Bounds on the lowest ²Σ⁺ and ⁴Σ⁺ levels of BeLi⁴⁺ at R = 2 bohr

Three electrons move in the continuum around fixed nuclei: Be and Li are a distance R apart, where R = 2. In atomic units Ĥ = h₁ + h₂ + h₃ + 1/r₁₂ + 1/r₁₃ + 1/r₂₃, with h = −∇²/2 − 4/r_Be − 3/r_Li. Energies omit the nuclear repulsion, 12/2 = 6. The point group is C∞v, of whose rotations about the z axis only multiples of 45° are used to sort the states. In each of the sectors ²Σ⁺ (totally symmetric) and ⁴Σ⁺, the levels are E₀ ≤ E₁ ≤ …, with each multiplet counted once. Enclose E₀.

Bounds are rounded outwards (lower ones and ρ down, upper ones up). Percentage gaps come from the printed numbers.

The simplest bound unites the centres. With the hydrogen-like g_A = −∇²/2 − 7/r_A, h = (4/7)g_Be + (3/7)g_Li, so dropping the repulsion and filling each g's shells gives at least −55.125 for doublets (1s² 2s) and −36.75 for quartets (1s 2s 2p). The states of h below −1.1 are counted by the eigenvalues above 1 of its Birman–Schwinger kernel. Expanding that in 1300 Sturmians, with a bound on the rest, shows that eigenvalue number 32 is at most 0.978, so there are only 31: 11×σ + 6×π + 3×δ + φ. Gaussian orbitals |i⟩ approximate those, and 4×σ + 2×π more allow for correlation. Bounds on their residuals prove h ≥ Σ eᵢ|i⟩⟨i| − 1.1(1 − P), where P projects on all 39. These are the main ones used below, with their radius about the centre of charge, their mean inverse distance from each kind of centre (which shows where they sit) and their e:

orbital | √⟨r²⟩ | ⟨1/r_Be⟩ | ⟨1/r_Li⟩ | e
1σ | 0.948 | 4.00 | 0.50 | −9.512
2σ | 1.23 | 0.52 | 2.96 | −6.531
3σ | 1.11 | 1.06 | 0.94 | −3.811
1π | 1.41 | 0.96 | 0.58 | −3.493
4σ | 1.9 | 1.05 | 0.39 | −3.103
5σ | 2.3 | 0.42 | 0.83 | −2.509
1δ | 2.2 | 0.53 | 0.47 | −2.077
6σ | 2.0 | 0.66 | 0.70 | −1.909
1φ | 3.2 | 0.35 | 0.34 | −1.346

Without repulsion a configuration has its bare energy, the sum of its e. Bazley's projection restores part of the repulsion: by Cauchy–Schwarz, 1/r₁₂ is at least the operator that is (Q r₁₂ Q)⁻¹ on a set Q of orbital pairs and 0 elsewhere. One use of it is to split Ĥ into pairs, as half the sum of hᵢ + hⱼ + 2/rᵢⱼ. Each term is then above −15.016 (³Σ⁺) as a triplet and −15.089 (¹Σ⁺) as a singlet. That gives (3/4)(−15.016 − 15.089) ≥ −22.579 for doublets, which have on average 3/2 pairs of each kind, and (3/2)(−15.016) ≥ −22.524 for quartets, whose three pairs are all triplets. With the three projected repulsions kept together, a state with an electron outside P is only known to lie above the other two electrons' bound plus that electron's −1.1. That is a ceiling on the bounds, at −16.901 − 1.1 = −18.001 for doublets and −15.527 − 1.1 = −16.627 for quartets. With all pairs in Q, the sectors with the lowest bounds are:

sector | lowest configuration | bare | configurations | E₀ ≥
²Σ⁺ | (1σ)² 2σ | −9.512 − 9.512 − 6.531 = −25.555 | 2473 | −22.399
²Π | (1σ)² 1π | −9.512 − 9.512 − 3.493 = −22.517 | 3372 | −18.998
²Δ | (1σ)² 1δ | −9.512 − 9.512 − 2.077 = −21.101 | 2411 | −18.077
²Φ | (1σ)² 1φ | −9.512 − 9.512 − 1.346 = −20.370 | 1566 | ceiling
⁴Σ⁺ | 1σ 2σ 3σ | −9.512 − 6.531 − 3.811 = −19.854 | 1028 | −17.829
⁴Π | 1σ 2σ 1π | −9.512 − 6.531 − 3.493 = −19.536 | 1583 | −17.681
⁴Δ | 1σ 2σ 1δ | −9.512 − 6.531 − 2.077 = −18.120 | 1108 | −16.714
⁴Φ | 1σ 2σ 1φ | −9.512 − 6.531 − 1.346 = −17.389 | 715 | ceiling

The next bare energies in ²Σ⁺ are (1σ)² 3σ at −22.835, 1σ (2σ)² at −22.574 and (1σ)² 4σ at −22.127. The next bare energies in ⁴Σ⁺ are 1σ 2σ 4σ at −19.146, 1σ 2σ 5σ at −18.552 and 1σ 2σ 6σ at −17.952. With Q limited to pairs of the lowest orbitals (12 s in all), the ceiling and the first two levels' bounds are:

orbitals | ²Σ⁺ ceiling | E₀ ≥ | E₁ ≥ | ⁴Σ⁺ ceiling | E₀ ≥ | E₁ ≥
2 | −18.298 | −22.736 | −21.010 | −16.647 | −19.359 | −18.651
3 | −18.270 | −22.689 | −20.274 | −16.639 | −18.643 | −18.049
5 | −18.267 | −22.686 | −20.271 | −16.639 | −18.643 | −18.049
8 | −18.235 | −22.653 | −20.158 | −16.637 | −18.047 | −17.971
12 | −18.228 | −22.640 | −20.128 | −16.634 | −17.924 | −17.537
18 | −18.213 | −22.624 | −20.115 | −16.633 | −17.913 | −17.518
31 | −18.205 | −22.613 | −20.100 | −16.632 | −17.897 | −17.512
36 | −18.124 | −22.530 | −20.060 | −16.629 | −17.882 | −17.488
39 | −18.001 | −22.399 | −19.955 | −16.627 | −17.829 | −17.469

For a normalized ψ of K symmetrized correlated Gaussians, λ = ⟨Ĥ⟩ is an upper bound and r = (Ĥ − λ)ψ is the residual. If λ < ρ ≤ E₁, then (Ĥ − E₀)(Ĥ − ρ) ≥ 0, which gives Temple's E₀ ≥ λ − ‖r‖²/(ρ − λ). Even with half its kinetic energy, h is certified to stay above −19.7. So with T the electrons' kinetic energy and any s > 0, Ĥ + c ≥ (T + s)/2 for c = 59.1 + s/2. Dividing the product by Ĥ + c discounts the residual's short wavelengths, and gives the weighted bound E₀ ≥ λ − μ(ρ + c)/(ρ − λ) for a certified μ ≥ 2⟨r|(T + s)⁻¹|r⟩. Both norms are rounded up far enough to cover the rounding of λ.

²Σ⁺ has ρ = −19.955, s = 20 and c = 69.1:

K | λ | ‖r‖² | μ | Temple's bound | weighted bound | seconds
4 | −21.853 | 107 | 0.490 | −78.3 | −34.541 | 0.09
8 | −22.080 | 78.9 | 0.160 | −59.3 | −25.781 | 0.2
16 | −22.147 | 40.8 | 0.0376 | −40.8 | −22.990 | 0.6
32 | −22.163 | 21.7 | 0.00725 | −32.00 | −22.325 | 1.4
64 | −22.1661 | 10.9 | 0.00159 | −27.10 | −22.2015 | 4.5
128 | −22.16675 | 4.99 | 0.000245 | −24.43 | −22.17220 | 18
256 | −22.166841 | 2.75 | 4.26×10⁻⁵ | −23.42 | −22.167788 | 70

In the last row ρ − λ = 2.211841, so the weighted bound subtracts 4.26×10⁻⁵·49.145/2.211841 ≤ 0.000947.

⁴Σ⁺ has ρ = −17.469, s = 20 and c = 69.1:

K | λ | ‖r‖² | μ | Temple's bound | weighted bound | seconds
4 | −17.406 | 80.3 | 0.385 | no bound | no bound | 0.1
8 | −17.590 | 57.2 | 0.143 | −490.4 | −78.609 | 0.2
16 | −17.709 | 46.4 | 0.0990 | −211.1 | −39.007 | 0.5
32 | −17.771 | 33.8 | 0.0403 | −129.7 | −24.661 | 1.6
64 | −17.789 | 15.7 | 0.00902 | −66.9 | −19.245 | 5.7
128 | −17.794 | 8.66 | 0.00185 | −44.5 | −18.088 | 20
256 | −17.7949 | 4.40 | 0.000367 | −31.3 | −17.8531 | 73

In the last row ρ − λ = 0.3259, so the weighted bound subtracts 0.000367·51.631/0.3259 ≤ 0.0582.

Here are the lower bounds together. In brackets is each one's gap to the best upper bound, relative to the ionization energy (the ion's ground energy, from a separate trial function, less this level's upper bound: −16.676 + 22.166 = 5.490 for ²Σ⁺) and the mean electron repulsion (1.948 for ⁴Σ⁺).

method | ²Σ⁺ | ⁴Σ⁺
united centres | −55.125 (600%) | −36.75 (973%)
bare | −25.555 (62%) | −19.854 (106%)
pairs | −22.579 (7.5%) | −22.524 (243%)
Bazley, 39 orbitals | −22.399 (4.2%) | −17.829 (1.8%)
Temple | −23.42 (23%) | −31.3 (693%)
weighted | −22.167788 (0.017%) | −17.8531 (3.0%)
E₀ ∈ | [−22.167788, −22.166841] | [−17.829, −17.7949]

⁴Σ⁺ − ²Σ⁺ is in [4.337841, 4.372888], and the first row whose bound on ⁴Σ⁺ proves that order is "bare". Adding 6 for the centres puts ²Σ⁺ above −16.168, at least 1.929 above separated ground-state Be²⁺ + Li²⁺ (at most −(4 − 5/16)² − 9/2 ≤ −18.097, by a screened 1s² trial function). The lowest doublet is ²Σ⁺, as the same methods give ²Π ≥ −18.998, ²Δ ≥ −18.077 and at least −18.001 in every other sector. The lowest quartet is ⁴Σ⁺, as the same methods give ⁴Π ≥ −17.681, ⁴Δ ≥ −16.714 and at least −16.627 in every other sector. The last trial functions have these means, which are not bounds (Σ runs over the electrons or their pairs, and equivalent centres are averaged):

state | kinetic energy | r₁₂ | Σ1/rᵢⱼ | Σ1/r_Be | Σ1/r_Li
²Σ⁺ | 18.144 | 1.58 | 3.209 | 7.877 | 4.005
⁴Σ⁺ | 14.886 | 1.78 | 1.948 | 5.434 | 4.298